A few dressed operators in place of all of T1 and T2: one C=S bond and three lone pairs of the molecule CC(=S)C(=O)F

The molecule C₃H₃FOS (SMILES CC(=S)C(=O)F, with its heavy atoms numbered from the left). Its heavy atoms lie in the xy plane. Bond lengths in Å: C2–S 1.63. We keep 10 electrons in 7 delocalized RHF/6-31G orbitals, named by their main parts, and freeze the other 44. Filled in the mean field: 1 = σ(C2–S) + s(S), 2 = σ(C2–S) − s(S), 3 = p(O), 4 = πz(C2–S), 5 = p(S). Empty: 6 = πz*(C2–S), 7 = σ*(C2–S).

H = Σ h_pq E_pq + ½ Σ (pq|rs)(E_pq E_rs − δ_qr E_ps), where E_pq = a_p†a_q + b_p†b_q, and a and b annihilate up and down electrons. Our bounds are for this finite model, defined by these rounded integrals, with h_pq = h_qp, (pq|rs) = (qp|rs) = (rs|pq) and all others zero. Repulsion integrals under 12 were replaced by their mean field. All energies are in millihartree.
h11 = −4432, h22 = −3751, h33 = −2860, h44 = −3453, h55 = −3556, h66 = −3199, h77 = −3279, h12 = −107, h13 = −46, h15 = −46, h17 = 212, h23 = −141, h25 = 30, h27 = −114, h35 = 38, h46 = 146
(11|11) = 566, (11|22) = 444, (11|33) = 206, (11|44) = 429, (11|55) = 442, (11|66) = 424, (11|77) = 517, (22|22) = 480, (22|33) = 192, (22|44) = 370, (22|55) = 418, (22|66) = 372, (22|77) = 435, (33|33) = 711, (33|44) = 202, (33|55) = 194, (33|66) = 206, (33|77) = 203, (44|44) = 392, (44|55) = 354, (44|66) = 401, (44|77) = 411, (55|55) = 469, (55|66) = 336, (55|77) = 396, (66|66) = 447, (66|77) = 435, (77|77) = 520
(12|12) = 97, (14|14) = 64, (15|15) = 73, (16|16) = 31, (17|17) = 87, (23|23) = 15, (24|24) = 29, (25|25) = 45, (26|26) = 37, (27|27) = 90, (45|45) = 16, (46|46) = 124, (47|47) = 21, (57|57) = 23, (67|67) = 30
(11|12) = 64, (11|13) = 22, (11|17) = −37, (11|23) = 37, (11|27) = 51, (11|35) = −16, (22|12) = −27, (22|23) = 40, (22|27) = −28, (22|35) = −15, (22|46) = −47, (33|12) = 22, (33|15) = 23, (33|23) = −70, (33|25) = −15, (33|27) = 21, (33|35) = 44, (33|46) = 21, (44|12) = 30, (44|13) = 12, (44|23) = 25, (44|27) = 38, (55|12) = −37, (55|17) = −63, (55|23) = 31, (55|27) = −21, (55|35) = −20, (55|46) = −69, (66|12) = 48, (66|13) = 15, (66|17) = 25, (66|23) = 26, (66|27) = 64, (66|46) = 61, (77|12) = 68, (77|13) = 21, (77|23) = 36, (77|27) = 63, (77|35) = −13, (77|46) = 28
(12|13) = 16, (12|17) = 36, (12|27) = 79, (12|37) = 12, (12|46) = 77, (13|27) = 13, (14|16) = −19, (14|26) = 39, (14|67) = 33, (15|25) = −38, (15|57) = −29, (16|24) = 25, (16|47) = 20, (17|27) = 40, (17|46) = 67, (24|26) = −13, (26|67) = 18, (27|37) = 14, (27|46) = 71, (37|46) = 12, (45|56) = −12

Can we bound the energy E of the lowest singlet to within 0.4 with a few well-chosen sums of cubic operators? The variational 2-RDM (two-electron reduced density matrix) lower bound, or bootstrap, is a semidefinite program. Its unknowns are the one- and two-body moments (expectation values), and it minimizes ⟨H⟩ under conditions that the true state meets. The moments that it finds, the minimizer, need not be those of any state. They can be taken real, and averaged over spin rotations and the changes of orbitals' signs that leave H unchanged. We start with the sum rules ⟨N⟩ = 10, ⟨E_pq N⟩ = 10⟨E_pq⟩ and ⟨S²⟩ = 0, and with ⟨O†O⟩ ≥ 0 for every O that removes two electrons (the P condition), adds two (Q) or moves one (G). The three-index conditions T1 and T2 are large, so we impose them only on a few chosen operators, such as eigenvectors of their matrices at the current minimizer. Each can give a separate inequality, or a row of a small matrix, which covers their combinations too. At each step we try further conditions, shortlist them by their results, and from that list keep the cheapest that meets the target, or else the cheapest that gains at least two thirds as much as the best.

For orbital 1, say, α1 = a1†a1, β1 = b1†b1, α1′ = 1 − α1, n1 = E11, m1 = 2 − n1, S1 is its spin, and z1 and d1 project on zero and double occupation. A configuration lists the number of electrons in each orbital. The upper bound comes from a truncated configuration-interaction (CI) trial state, here multireference CISD (up to two electrons moved from 2222200 or 2220220), at −21215.231. Its main configurations, with their weights rounded down, are 2222200 94.8%, 2220220 2.9%, 2121211 0.79%, 1221211 0.44%, 2022202 0.24%, 2221210 0.18%. We build several such states with the help of full CI, which is affordable here, and pick one with a small error. Full CI also guides the search, by showing how much is left to gain. Numbers are computed in floating point unless they are called proved. Proved bounds are rounded outwards. Unproved energies and gains can be off by 1 in their last digit, as we round them so that they add up. Working uses the printed numbers, an expectation value given without working uses the unrounded moments, and a 0 may be a small number rounded.

Step 1. P, Q and G give −21218.067, which leaves a gap of 2.836. We show a few of the moments, rounded, in units of 10⁻⁴. We mostly pick ones that differ a lot from the trial state's, or that a test below depends on.
moment | meaning | trial state | minimizer
d6 | πz*(C2–S) doubly occupied | 318 | 359
n6 | electrons in πz*(C2–S) | 782 | 851
m2n7 | holes in orbital 2 times electrons in σ*(C2–S) | 214 | 278
n6n7 | electrons in πz*(C2–S) times electrons in σ*(C2–S) | 150 | 242
E71² | a pair from orbital 1 to σ*(C2–S) | −697 | −847
E21m4 | an electron from orbital 1 to orbital 2, times holes in πz(C2–S) | −63 | −79
E62E74 | electrons from orbital 2 to πz*(C2–S) and from πz(C2–S) to σ*(C2–S) | 773 | 911
Against the trial state, the minimizer changes the terms of H that move no electrons by +4.51. Among the others, it saves most on moving two electrons from orbital 2 and πz(C2–S) to πz*(C2–S) and σ*(C2–S) (−1.81), then a pair from orbital 1 to σ*(C2–S) (−1.31), then two electrons from orbital 1 and πz(C2–S) to πz*(C2–S) and σ*(C2–S) (−1.02).
With K = n6 + n7 electrons excited, ⟨K(K − 1)⟩/⟨K⟩ would be 1 for double excitations alone. It is 1.03 in the trial state and 1.20 in the minimizer, whose excitations come in larger bunches.

Erdahl's T1 condition is ⟨O†O + OO†⟩ ≥ 0 for any sum O of products of three annihilators. The three-body terms cancel. T2 is like T1, but for products of a creator followed by two annihilators.
We count one eigenvector for each spin multiplet, and mark the quartets with a star. T1's lowest eigenvalues are −40, −34, −27, −19, −7.2, −6.4, −6.2, −6.0, −3.9, −0.6, −0.5. T2's lowest eigenvalues are −65, −59, −58, −57, −41, −38*, −37, −36, −34, −33*, −31. The lowest eigenvector of T2 begins 0.42 a4†a6b4 + 0.35 b6†b6b4 + 0.35 a6†b6a4 − 0.29 a4†b7a2 + 0.29 a4†a7b2. These terms carry 59% of its weight, and on their own give ⟨O†O + OO†⟩ = 82, so the small terms are what makes it negative.

To find the numbered tests, we scan thousands of simple three-index inequalities at the minimizer, and pick a few that it breaks, favouring short ones with a large estimated gain.

(1) This tests the amplitude for moving an electron from orbital 1 to orbital 2 with the T2 operators u = b4†a1a7, v = b4†a2a7 and w = b7†a6a7, writing (u,v) for ⟨u†v + vu†⟩.
(u,u) = ⟨α1β4′α7 + α1′β4α7′⟩ = ⟨½ m1 − ¼ m1m4 − ¼ m1n7 + ¼ m4n7 + ⅓ S1·S4 + ⅓ S1·S7 + ⅓ S4·S7⟩ = ½(96) − ¼(72) − ¼(155) + ¼(185) + ⅓(−26) + ⅓(−22) + ⅓(10) ≈ 24.8
(v,v) = ⟨α2β4′α7 + α2′β4α7′⟩ = ⟨½ m2 − ¼ m2m4 − ¼ m2n7 + ¼ m4n7 + ⅓ S2·S4 + ⅓ S2·S7 + ⅓ S4·S7⟩ = ½(191) − ¼(123) − ¼(278) + ¼(185) + ⅓(3) + ⅓(−60) + ⅓(10) ≈ 25.8
(w,w) = ⟨α6α7β7′ + α6′α7′β7⟩ = ⟨½ n7 − d7 + ⅔ S6·S7⟩ = ½(269) − 71 + ⅔(−21) = 49.5
(u,v) = ⟨−a2†a1 + a2†a1β4′ + a2†a1α7⟩ = ⟨−½ E21 + ⅓ E21m4 + ⅙ E21n7 − ⅙ E24E41 − ⅙ E71E27⟩ = −½(−98) + ⅓(−79) + ⅙(−152) − ⅙(−12) − ⅙(155) = −26.5
(u,w) = ⟨−a1†b7†b4a6⟩ = ⟨−⅙ E14E76 − ⅓ E74E16⟩ = −⅙(−33) − ⅓(−26) ≈ 14.2
(v,w) = ⟨−a2†b7†b4a6⟩ = ⟨−⅙ E24E76 − ⅓ E74E26⟩ = −⅙(−57) − ⅓(−57) = 28.5
For O = 2u + 2v − w, (O,O) = 4(24.8) + 4(25.8) + 49.5 + 8(−26.5) − 4(14.2) − 4(28.5) ≈ −131, which is impossible. The trial state gives 25.8. Mixing in 131/156.8 ≈ 84% of the trial state would repair it, so alone it can close at most that much of the gap.

T2′ extends T2 by letting each of its two squares add its own single annihilators, on any of the same orbitals, to O. Three sets in braces give the orbitals for each of O's three factors. Eigenvectors halfway to the trial state are taken at the mean of its moments and the minimizer's. Hastings's perturbative operators are [T, a_p] for empty p and [T†, a_p] for filled p, where T = ½ Σ (pi|qj) E_pi E_qj/(ε_i + ε_j − ε_p − ε_q), over filled i, j and empty p, q, has the double excitations of first-order perturbation theory, and ε is the diagonal of the Fock matrix.
A condition's cost is its number of Lagrange multipliers: one for an equation or inequality, and r(r + 1)/2 for each spin block with r rows, which makes 3724 for P, Q and G. Its gain is the rise in the bound when we add it and solve again.
To search for good orbitals for a type of condition, we estimate the gains of many choices, solve with up to three of the most promising, and list the best. Other candidates may just take the orbitals of a numbered test. In all we solve with 14 conditions, and list 12.
condition | cost | gain
lowest T1 eigenvector | 1 | 0.540
lowest T2 eigenvector | 1 | 0.610
(1) alone | 1 | 0.177
9 lowest T1 eigenvectors as separate inequalities | 9 | 0.620
9 lowest T2 eigenvectors as separate inequalities | 9 | 0.734
9 lowest T2 eigenvectors halfway to the trial state as one matrix | 31 | 0.907
9 lowest T2 eigenvectors as one matrix | 37 | 0.847
9 lowest T1 eigenvectors as one matrix | 45 | 0.782
11 lowest T1 eigenvectors as one matrix | 66 | 0.865
T2 on {1,2,7}†{7}{1,2} | 99 | 0.100
T2′ on the commutators [H, a_p] | 231 | 0.000
T2′ on the perturbative operators | 231 | 0.272
We keep the lowest T2 eigenvector, and the gap falls to 2.226.

Step 2.
moment | meaning | trial state | minimizer
n6 | electrons in πz*(C2–S) | 782 | 831
z2 | orbital 2 empty | 38 | 49
m5n6 | holes in p(S) times electrons in πz*(C2–S) | 3 | 34
E61E74 | electrons from orbital 1 to πz*(C2–S) and from πz(C2–S) to σ*(C2–S) | −13 | −134
E62E76 | electrons from orbital 2 to πz*(C2–S) and from πz*(C2–S) to σ*(C2–S) | 44 | 22

T1's lowest eigenvalues are −16, −15, −11, −9.4, −5.6, −5.2, −3.6, −3.1, −2.9, −2.7, −2.5. T2's lowest eigenvalues are −29, −29, −24, −24, −22, −22, −21, −19, −19, −18, −18*.

(2) This tests the amplitude for moving an electron from orbital 1 to orbital 2 with the T2 operators u = b2†a2a7, v = b2†a1a7 and w = b6†a2a6.
(u,u) = ⟨α2β2′α7 + α2′β2α7′⟩ = ⟨½ m2 − z2 + ⅔ S2·S7⟩ = 2
(v,v) = ⟨α1β2′α7 + α1′β2α7′⟩ = ⟨½ m1 − ¼ m1m2 − ¼ m1n7 + ¼ m2n7 + ⅓ S1·S2 + ⅓ S1·S7 + ⅓ S2·S7⟩ = 39
(w,w) = ⟨α2α6β6′ + α2′α6′β6⟩ = ⟨½ n6 − d6 + ⅔ S2·S6⟩ = 76
(u,v) = ⟨−a2†a1 + a2†a1β2′ + a2†a1α7⟩ = ⟨−½ E21 + ½ m2E21 + ⅙ E21n7 − ⅙ E71E27⟩ = −13
(u,w) = ⟨−a7†b6†b2a6⟩ = ⟨−⅙ E72n6 − ⅓ E62E76⟩ = 10
(v,w) = 0
For O = 9u + 3v − w, (O,O) = 81(2) + 9(39) + 76 + 54(−13) − 18(10) − 6(0) = −293, which is impossible. The trial state gives 279.

We solve with 12 conditions, and list 10.
condition | cost | gain
lowest T2 eigenvector | 1 | 0.165
(2) with any coefficients | 6 | 0.049
9 lowest T1 eigenvectors as separate inequalities | 9 | 0.260
9 lowest T2 eigenvectors as separate inequalities | 9 | 0.405
7 lowest T1 eigenvectors halfway to the trial state as one matrix | 28 | 0.300
9 lowest T1 eigenvectors as one matrix | 45 | 0.326
9 lowest T2 eigenvectors as one matrix | 45 | 0.491
9 lowest T2 eigenvectors in one matrix with those kept | 55 | 0.608
13 lowest T1 eigenvectors as one matrix | 91 | 0.392
T2 on {1,2,3,7}†{7}{1,2} | 172 | 0.055
We keep the 9 lowest T2 eigenvectors as one matrix, and the gap falls to 1.735.

Step 3.
moment | meaning | trial state | minimizer
n7 | electrons in σ*(C2–S) | 242 | 265
z5 | p(S) empty | 3 | 7
n6n7 | electrons in πz*(C2–S) times electrons in σ*(C2–S) | 150 | 192
S5·S6 | spin correlation of p(S) and πz*(C2–S) | 0 | −5
E72E64 | electrons from orbital 2 to σ*(C2–S) and from πz(C2–S) to πz*(C2–S) | −1768 | −1881

T1's lowest eigenvalues are −13, −9.6, −8.3, −5.4, −5.0, −4.5, −2.4, −1.9, −1.5, −0.5, −0.1. T2's lowest eigenvalues are −21, −18, −16, −16, −14, −14, −12, −11*, −11, −11, −11*. The lowest eigenvector of T2 begins 0.28 a7†a6b4 + 0.27 b7†b6b4 − 0.23 a7†b6a6 + 0.23 a6†a7b6 − 0.22 a6†b7a6. These terms carry 31% of its weight, and on their own give ⟨O†O + OO†⟩ = 43.

(3) This tests the amplitude for moving an electron from πz(C2–S) to πz*(C2–S) with the T2 operators u = b5†a5a6 and v = b5†a4a5.
(u,u) = ⟨α5β5′α6 + α5′β5α6′⟩ = ⟨½ m5 − z5 + ⅔ S5·S6⟩ = ½(17) − 7 + ⅔(−5) ≈ −1.8, which is already impossible
(v,v) = ⟨α4α5β5′ + α4′α5′β5⟩ = ⟨½ m5 − z5 + ⅔ S4·S5⟩ = ½(17) − 7 + ⅔(0) = 1.5
(u,v) = ⟨a6†a4α5′ − a6†a4β5′⟩ = ⟨−⅙ E64m5 + ⅓ E65E54⟩ = −⅙(−5) + ⅓(0) ≈ 0.8
For O = 3u − v, (O,O) = 9(−1.8) + 1.5 − 6(0.8) = −19.5, which is impossible. The trial state gives 0.

We solve with 11 conditions, and list 10.
condition | cost | gain
(3) with any coefficients | 3 | 0.018
9 lowest T1 eigenvectors as separate inequalities | 9 | 0.250
9 lowest T2 eigenvectors as separate inequalities | 9 | 0.464
7 lowest T1 eigenvectors halfway to the trial state as one matrix | 28 | 0.296
9 lowest T2 eigenvectors as one matrix | 37 | 0.532
9 lowest T1 eigenvectors as one matrix | 45 | 0.321
11 lowest T1 eigenvectors as one matrix | 66 | 0.322
18 lowest T2 eigenvectors as one matrix | 115 | 0.606
9 lowest T2 eigenvectors in one matrix with those kept | 172 | 0.629
T1 on {4,6}{1,2,7}{1,2,7} | 192 | 0.052
We keep the 9 lowest T2 eigenvectors as separate inequalities, and the gap falls to 1.271.

Step 4. The unit is now 10⁻⁵.
moment | meaning | trial state | minimizer
z5 | p(S) empty | 33 | 53
m5n6 | holes in p(S) times electrons in πz*(C2–S) | 25 | 153
S4·S6 | spin correlation of πz(C2–S) and πz*(C2–S) | −970 | −1070
S5·S6 | spin correlation of p(S) and πz*(C2–S) | 0 | −22
E72E64 | electrons from orbital 2 to σ*(C2–S) and from πz(C2–S) to πz*(C2–S) | −17676 | −18370
Against the trial state, the minimizer changes the terms of H that move no electrons by +1.83. Among the others, it saves most on moving two electrons from orbital 2 and πz(C2–S) to πz*(C2–S) and σ*(C2–S) (−0.99), then a pair from orbital 1 to σ*(C2–S) (−0.52), then an electron from πz(C2–S) to πz*(C2–S) (−0.36).

T1's lowest eigenvalues are −38, −24, −15, −12, −5.9, −2.9. T2's lowest eigenvalues are −102, −97, −80, −68, −60, −51, −50, −47, −45, −44*, −41. The lowest eigenvector of T2 begins 0.49 b4†b6b4 + 0.48 a4†a6b4 + 0.29 a6†a6b4 + 0.25 a4†b4a4 + 0.20 b7†b6b2. These terms carry 66% of its weight, and on their own give ⟨O†O + OO†⟩ = 27755.

(4) This tests a diagonal element of T2 on p(S) and πz*(C2–S), with u = b5†a5a6.
(u,u) = ⟨α5β5′α6 + α5′β5α6′⟩ = ⟨½ m5 − z5 + ⅔ S5·S6⟩ = ½(120) − 53 + ⅔(−22) ≈ −7.7, which is impossible. The trial state gives 0.

condition | cost | gain
(4) alone | 1 | 0.005
6 lowest T1 eigenvectors as separate inequalities | 6 | 0.046
3 lowest T1 eigenvectors halfway to the trial state as one matrix | 6 | 0.032
9 lowest T2 eigenvectors as separate inequalities | 9 | 0.116
6 lowest T1 eigenvectors as one matrix | 21 | 0.058
9 lowest T2 eigenvectors as one matrix | 45 | 0.163
18 lowest T2 eigenvectors as one matrix | 126 | 0.284
T1 on {4,6}{1,2,7}{1,2,7} | 192 | 0.007
9 lowest T2 eigenvectors in one matrix with those kept | 379 | 0.348
We keep the 18 lowest T2 eigenvectors as one matrix, and the gap falls to 0.987.

Step 5. The unit is now 10⁻⁴.
moment | meaning | trial state | minimizer
d6 | πz*(C2–S) doubly occupied | 318 | 330
m5 | holes in p(S) | 7 | 12
S4·S6 | spin correlation of πz(C2–S) and πz*(C2–S) | −97 | −81
E64² | a pair from πz(C2–S) to πz*(C2–S) | −3405 | −3460
E72E64 | electrons from orbital 2 to σ*(C2–S) and from πz(C2–S) to πz*(C2–S) | −1768 | −1799

T1's lowest eigenvalues are −3.8, −2.5, −1.9, −1.6, −1.4, −0.2, −0.1. T2's lowest eigenvalues are −9.0, −7.4, −6.8, −6.0, −5.9, −5.4, −4.9, −4.7, −4.3, −4.1, −3.5. The lowest eigenvector of T2 begins 0.58 a4†a6b4 + 0.52 b4†b6b4 + 0.31 b6†b6b4 + 0.17 a6†b6a4 − 0.15 a2†a7b4. These terms carry 75% of its weight, and on their own give ⟨O†O + OO†⟩ = 2744.

We solve with 9 conditions, and list 8.
condition | cost | gain
lowest T1 eigenvector | 1 | 0.023
lowest T2 eigenvector | 1 | 0.027
7 lowest T1 eigenvectors as separate inequalities | 7 | 0.042
9 lowest T2 eigenvectors as separate inequalities | 9 | 0.086
7 lowest T1 eigenvectors as one matrix | 28 | 0.054
9 lowest T2 eigenvectors as one matrix | 45 | 0.120
T2 on {1,2}†{1,4}{6,7} | 172 | 0.000
9 lowest T2 eigenvectors in one matrix with those kept | 913 | 0.348
We keep the 9 lowest T2 eigenvectors in one matrix with those kept, and the gap falls to 0.639.

Step 6. The unit is now 10⁻⁵.
moment | meaning | trial state | minimizer
m4 | holes in πz(C2–S) | 7614 | 7823
n6 | electrons in πz*(C2–S) | 7820 | 8066
z5 | p(S) empty | 33 | 43
E64² | a pair from πz(C2–S) to πz*(C2–S) | −34049 | −34663
E64m5 | an electron from πz(C2–S) to πz*(C2–S), times holes in p(S) | 0 | −25

T1's lowest eigenvalues are −14, −14, −11, −2.8, −1.7. T2's lowest eigenvalues are −28, −24, −23, −22, −21, −20, −19, −19, −19*, −18, −17. The lowest eigenvector of T2 begins 0.38 a2†a6b2 + 0.30 a1†a4b2 − 0.26 a2†a6b1 + 0.23 b1†b4b2 + 0.22 a6†b6a6. These terms carry 40% of its weight, and on their own give ⟨O†O + OO†⟩ = 355.

(5) This tests the amplitude for moving an electron from πz(C2–S) to πz*(C2–S) with the T2 operators u = b5†a4a5 and v = b5†a5a6.
(u,u) = ⟨α4α5β5′ + α4′α5′β5⟩ = ⟨½ m5 − z5 + ⅔ S4·S5⟩ = ½(88) − 43 + ⅔(−2) ≈ −0.3, which is already impossible
(v,v) = ⟨α5β5′α6 + α5′β5α6′⟩ = ⟨½ m5 − z5 + ⅔ S5·S6⟩ = ½(88) − 43 + ⅔(−3) = −1, which is already impossible
(u,v) = ⟨a6†a4α5′ − a6†a4β5′⟩ = ⟨−⅙ E64m5 + ⅓ E65E54⟩ = −⅙(−25) + ⅓(−4) ≈ 2.8
For O = u − v, (O,O) = −0.3 + (−1) − 2(2.8) = −6.9, which is impossible. The trial state gives 0.

We solve with 11 conditions, and list 10.
condition | cost | gain
lowest T1 eigenvector | 1 | 0.009
lowest T2 eigenvector | 1 | 0.038
(5) with any coefficients | 3 | 0.004
5 lowest T1 eigenvectors as separate inequalities | 5 | 0.020
3 lowest T1 eigenvectors halfway to the trial state as one matrix | 6 | 0.023
9 lowest T2 eigenvectors as separate inequalities | 9 | 0.052
T2 on {5}†{5}{4,6} | 13 | 0.004
5 lowest T1 eigenvectors as one matrix | 15 | 0.027
9 lowest T2 eigenvectors as one matrix | 37 | 0.061
9 lowest T2 eigenvectors in one matrix with those kept | 1290 | 0.108
We keep the 9 lowest T2 eigenvectors in one matrix with those kept, and the gap falls to 0.531.

We stop here, at our limit of six steps.

These six additions cost 2384, and fall short of the target. Leaving out each addition in turn would lose 0.000, 0.000, 0.000, 0.000, 0.000 and 0.108. For comparison, P, Q and G would leave 1.497 with all of T1 at a cost of 6958, or 0.257 with all of T2′ at a cost of 74781.

For the conditions that we kept, the Lagrange multipliers write H as a constant plus terms with nonnegative expectation values (a sum-of-squares certificate, too long to print). Rounding them and the trial state, checking in exact arithmetic and rounding the result outwards proves −21215.763 ≤ E ≤ −21215.230.
Evaluating the certificate in the trial state shows where the remaining gap is, rounded so as to add up: 0.111 in Q, 0.078 in G, 0.010 in step 5's addition and 0.332 in step 6's addition. The other conditions have under 0.001 each. Full CI gives −21215.437, so 0.206 of the gap is the trial state's own error.